One electron in NH₂⁸⁺, with neighbouring nuclei 0.5 bohr apart

Nuclei of charges 7, 1 and 1 are fixed with the last two 0.5 bohr from the first, at 120°. In atomic units and in the continuum, an electron has h = −∇²/2 − Σ Zₖ/rₖ. Bound its lowest level E.

Final and intermediate bounds are rounded outwards (lower ones down, upper ones up), with their coefficients rounded in the safe direction and distances between nuclei down. Gaps come from the printed bounds.

1. The united atom. With kinetic shares 7/9, 1/9, 1/9, h is an average of atoms of charge 9, so E ≥ −9²/2 = −40.5.

2. One function on each nucleus. With K = (κ² − ∇²)/2, each 1/rₖ is K/κ on e^(−κrₖ) and at most K/(2κ) on its K-orthogonal complement (Coulomb Sturmians). In K's inner product their normalized overlap is S = (1 + κd)e^(−κd) at distance d. So h's nth level is at least −κ²/2 if Σ Zₖ + λₙ ≤ 2κ, where λₙ is the nth largest eigenvalue of SₖₗZₗ.
At κ = 8.02, S is at most 0.0909 (d = 0.5) and 0.0077 (d = 0.5√3), and λ₁ is at most the largest row sum with the weights 1, 0.11, 0.11:
nucleus 1: 7 + 0.22·0.0909 ≤ 7.020
nuclei 2 and 3: 1 + (7·0.0909 + 0.11·0.0077)/0.11 ≤ 6.793
As 9 + 7.020 ≤ 2·8.02, E ≥ −8.02²/2 ≥ −32.17.

3. A ball around each nucleus. For any vector field F, −∇² ≥ div F − F². Take F outward, of size Z(1 − x²) with x = r/a, in disjoint balls of radius a, and zero outside. In a ball that leaves the potential −W, with W ≤ Z²(1 − x²)²/2 + 2Zx/a + Σ Zₖ/(dₖ − ax), summed over the other nuclei at distances dₖ. That sum is convex, so it lies below its chord. The resulting quartic is convex for x ≥ 0.6, and below that x² − x⁴/2 ≥ 0.82x². Outside the balls the attraction is harmonic, so it peaks on a surface, where it's below W. Hence E ≥ −max W.
Nucleus 1, a = 0.35: the chord runs from 2/0.5 = 4 to 2/0.15 ≤ 13.34, so
W ≤ 28.5 + 49.34x − 49x² + 49x⁴/2 ≤ max(28.5 + 0.6·49.34 − 0.36·40.18, 53.34) = 53.34.
Nuclei 2 and 3, a = 0.15: the chord runs from 7/0.5 + 1/0.866 ≤ 15.16 to 7/0.35 + 1/0.716 ≤ 21.40, so
W ≤ 15.66 + 19.58x − x² + x⁴/2 ≤ max(15.66 + 0.6·19.58 − 0.36·0.82, 34.74) = 34.74.
So E ≥ −53.34.

4. A trial state. Put e^(−s) at nucleus 1, with s = 7r. Its kinetic energy is (1/2)·7², and its potential is 7·v(s), with v = 1/s − (1/s + 1)e^(−2s).
Charge 7 at the centre: v = 1.
Charge 2 at distance 0.5: s = 3.5 and v ≥ 0.28454.
So E ≤ (1/2)·7² − 7·(7 + 2·0.28454) ≤ −28.48.

Result: −32.17 ≤ E ≤ −28.48. Relative to the trial state's total binding, 28.48, the gaps are 42.2% (united atom), 13.0% (Sturmians) and 87.3% (balls). The nuclei repel by 14/0.5 + 1/(0.5√3) ≥ 29.15, so the total is at least −3.02, above the −49/2 of separated nuclei.

Second case. Nuclei of charges 7, 1 and 1 are fixed with the last two 0.8 bohr from the first, at 120°.

1. The united atom. As in the last case.

2. One function on each nucleus.
At κ = 8.03, S is at most 0.0121 (d = 0.8) and 0.0002 (d = 0.8√3), and λ₁ is at most the largest row sum with the weights 1, 0.014, 0.014:
nucleus 1: 7 + 0.028·0.0121 ≤ 7.001
nuclei 2 and 3: 1 + (7·0.0121 + 0.014·0.0002)/0.014 ≤ 7.051
As 9 + 7.051 ≤ 2·8.03, E ≥ −8.03²/2 ≥ −32.25.

3. A ball around each nucleus.
Nucleus 1, a = 0.56: the chord runs from 2/0.8 = 2.5 to 2/0.24 ≤ 8.334, so
W ≤ 27 + 30.84x − 49x² + 49x⁴/2 ≤ max(27 + 30.84²/(4·40.18), 33.34) = 33.34.
Nuclei 2 and 3, a = 0.24: the chord runs from 7/0.8 + 1/1.385 ≤ 9.473 to 7/0.56 + 1/1.145 ≤ 13.38, so
W ≤ 9.973 + 12.25x − x² + x⁴/2 ≤ max(9.973 + 0.6·12.25 − 0.36·0.82, 21.723) ≤ 21.73.
So E ≥ −33.34.

4. A trial state. Put e^(−s) at nucleus 1, with s = 7r. Its kinetic energy is (1/2)·7², and its potential is 7·v(s), with v = 1/s − (1/s + 1)e^(−2s).
Charge 7 at the centre: v = 1.
Charge 2 at distance 0.8: s = 5.6 and v ≥ 0.17855.
So E ≤ (1/2)·7² − 7·(7 + 2·0.17855) ≤ −26.99.

Result: −32.25 ≤ E ≤ −26.99. Relative to the trial state's total binding, 26.99, the gaps are 50.1% (united atom), 19.5% (Sturmians) and 23.5% (balls). The nuclei repel by 14/0.8 + 1/(0.8√3) ≥ 18.22, so the total is at least −14.03, above the −49/2 of separated nuclei.

Third case. Nuclei of charges 7, 1 and 1 are fixed with the last two 2 bohr from the first, at 120°.

1. The united atom. As in the last case.

2. A ball around each nucleus.
Nucleus 1, a = 1.4: the chord runs from 2/2 = 1 to 2/0.6 ≤ 3.334, so
W ≤ 25.5 + 12.34x − 49x² + 49x⁴/2 ≤ max(25.5 + 12.34²/(4·40.18), 13.34) ≤ 26.45.
Nuclei 2 and 3, a = 0.6: the chord runs from 7/2 + 1/3.464 ≤ 3.789 to 7/1.4 + 1/2.864 ≤ 5.350, so
W ≤ 4.289 + 4.895x − x² + x⁴/2 ≤ max(4.289 + 0.6·4.895 − 0.36·0.82, 8.684) ≤ 8.69.
So E ≥ −26.45.

3. A trial state. Put e^(−s) at nucleus 1, with s = 7r. Its kinetic energy is (1/2)·7², and its potential is 7·v(s), with v = 1/s − (1/s + 1)e^(−2s).
Charge 7 at the centre: v = 1.
Charge 2 at distance 2: s = 14 and v ≥ 0.071428.
So E ≤ (1/2)·7² − 7·(7 + 2·0.071428) ≤ −25.49.

Result: −26.45 ≤ E ≤ −25.49. Relative to the trial state's total binding, 25.49, the gaps are 58.9% (united atom) and 3.8% (balls). The nuclei repel by 14/2 + 1/(2√3) ≥ 7.28, so the total is at least −19.17, above the −49/2 of separated nuclei.